Anticommutation bounds for the Kitaev model in a field on a pair of 6-rings joined through a linking site

With Pauli matrices X, Y, Z on 13 sites, H is the sum of
XᵢXⱼ on i–j = 1–13, 3–4, 5–6, 7–8
3YᵢYⱼ on i–j = 1–6, 2–3, 7–12, 8–9, 10–11
2ZᵢZⱼ on i–j = 1–2, 4–5, 7–13, 9–10, 11–12
−2Zᵢ on every site
Bound its lowest eigenvalue E₀.

Bounds, including those on the stars' eigenvalues, are rounded outwards (lower ones down, upper ones up). Percentages come from the printed bounds.

The 27 terms alone give E₀ ≥ −4×1 − 5×3 − 18×2 = −55. If strings P anticommute in pairs, (Σ cP)² = Σ c². Split H into such groups, and add up their minima:
  X₁X₁₃ + 3Y₁Y₆ − 2Z₁ ≥ −√14
  X₃X₄ + 3Y₂Y₃ − 2Z₃ ≥ −√14
  X₅X₆ − 2Z₅ ≥ −√5
  X₇X₈ + 3Y₇Y₁₂ − 2Z₇ ≥ −√14
  3Y₈Y₉ − 2Z₉ ≥ −√13
  3Y₁₀Y₁₁ − 2Z₁₀ ≥ −√13
  the 12 terms left, one by one, ≥ −24
So E₀ ≥ −3×√14 − √5 − 2×√13 − 12×2 ≥ −44.673.

Halving some terms between two groups does better:
  0.5X₁X₁₃ + 1.5Y₁Y₆ − 2Z₁ ≥ −√6.5
  0.5X₁X₁₃ − 2Z₁₃ ≥ −√4.25
  0.5X₃X₄ + 1.5Y₂Y₃ − 2Z₃ ≥ −√6.5
  0.5X₃X₄ − 2Z₄ ≥ −√4.25
  0.5X₅X₆ + 1.5Y₁Y₆ − 2Z₆ ≥ −√6.5
  0.5X₅X₆ + 2Z₄Z₅ ≥ −√4.25
  0.5X₇X₈ + 1.5Y₇Y₁₂ + 2Z₇Z₁₃ ≥ −√6.5
  0.5X₇X₈ + 1.5Y₇Y₁₂ − 2Z₇ ≥ −√6.5
  1.5Y₂Y₃ + 2Z₁Z₂ ≥ −2.5
  1.5Y₈Y₉ + 2Z₉Z₁₀ ≥ −2.5
  1.5Y₈Y₉ − 2Z₉ ≥ −2.5
  1.5Y₁₀Y₁₁ + 2Z₁₁Z₁₂ ≥ −2.5
  1.5Y₁₀Y₁₁ − 2Z₁₁ ≥ −2.5
  the 5 terms left, one by one, ≥ −10
So E₀ ≥ −5×√6.5 − 3×√4.25 − 5×2.5 − 5×2 ≥ −41.433.

Or split H into stars, each with the field on a site and half of each of its bonds. Their lowest eigenvalues are at least −3.392 for {1,7}, −3.355 for {2,9,10,11,12}, −2.55 for {3,6,8} and −3.042 for {4,5,13}, so E₀ ≥ −40.335.

From above, take a stabilizer state with Z₂ = Z₃ = Z₄ = Z₁₀ = Z₁₁ = Z₁₃ = +1 and Y₁Y₆ = Y₇Y₁₂ = Y₈Y₉ = Z₄Z₅ = −1. Then Z₅ = Z₄Z₅·Z₄ = −1 (frustrated). The other 16 terms average 0, as each anticommutes with one of these (X₁X₁₃ with Z₁₃, X₃X₄ with Z₃, X₅X₆ with Y₁Y₆, X₇X₈ with Y₇Y₁₂, Y₂Y₃ with Z₂, Y₁₀Y₁₁ with Z₁₀, Z₁Z₂ with Y₁Y₆, Z₇Z₁₃ with Y₇Y₁₂, …). So E₀ ≤ −3×3 − 7×2 + 2 = −21.

A Lanczos vector on 8192 states certifies E₀ ≤ −25.86370. Relative to that upper bound, the groups are 60% off, the stars 56% and the stabilizer state 19%. A moment bound minimizes ⟨H⟩ requiring only ⟨O†O⟩ ≥ 0, for O in the span of 1 and:
  the 39 single Paulis (123 moments after symmetry): E₀ ≥ −33.146, 28% off
  the 27 terms, knowing only which anticommute (Lovász): E₀ ≥ −40.136, 55% off
  the terms, with their true products (328 moments): E₀ ≥ −26.763, 3.5% off
  + all strings on a site or bond (1116 moments, 0.4 s): E₀ ≥ −25.998, 0.52% off
  + products of touching terms (1416 moments, 1 s): E₀ ≥ −25.879, 0.059% off

Uncertified means of each type of term:
term | Lovász | last relaxation | a ground state
XX | −0.172 | −0.300 | −0.294
YY | −0.471 | −0.772 | −0.772
ZZ | −0.902 | 0.298 | 0.311
Z | 0.899 | 0.619 | 0.624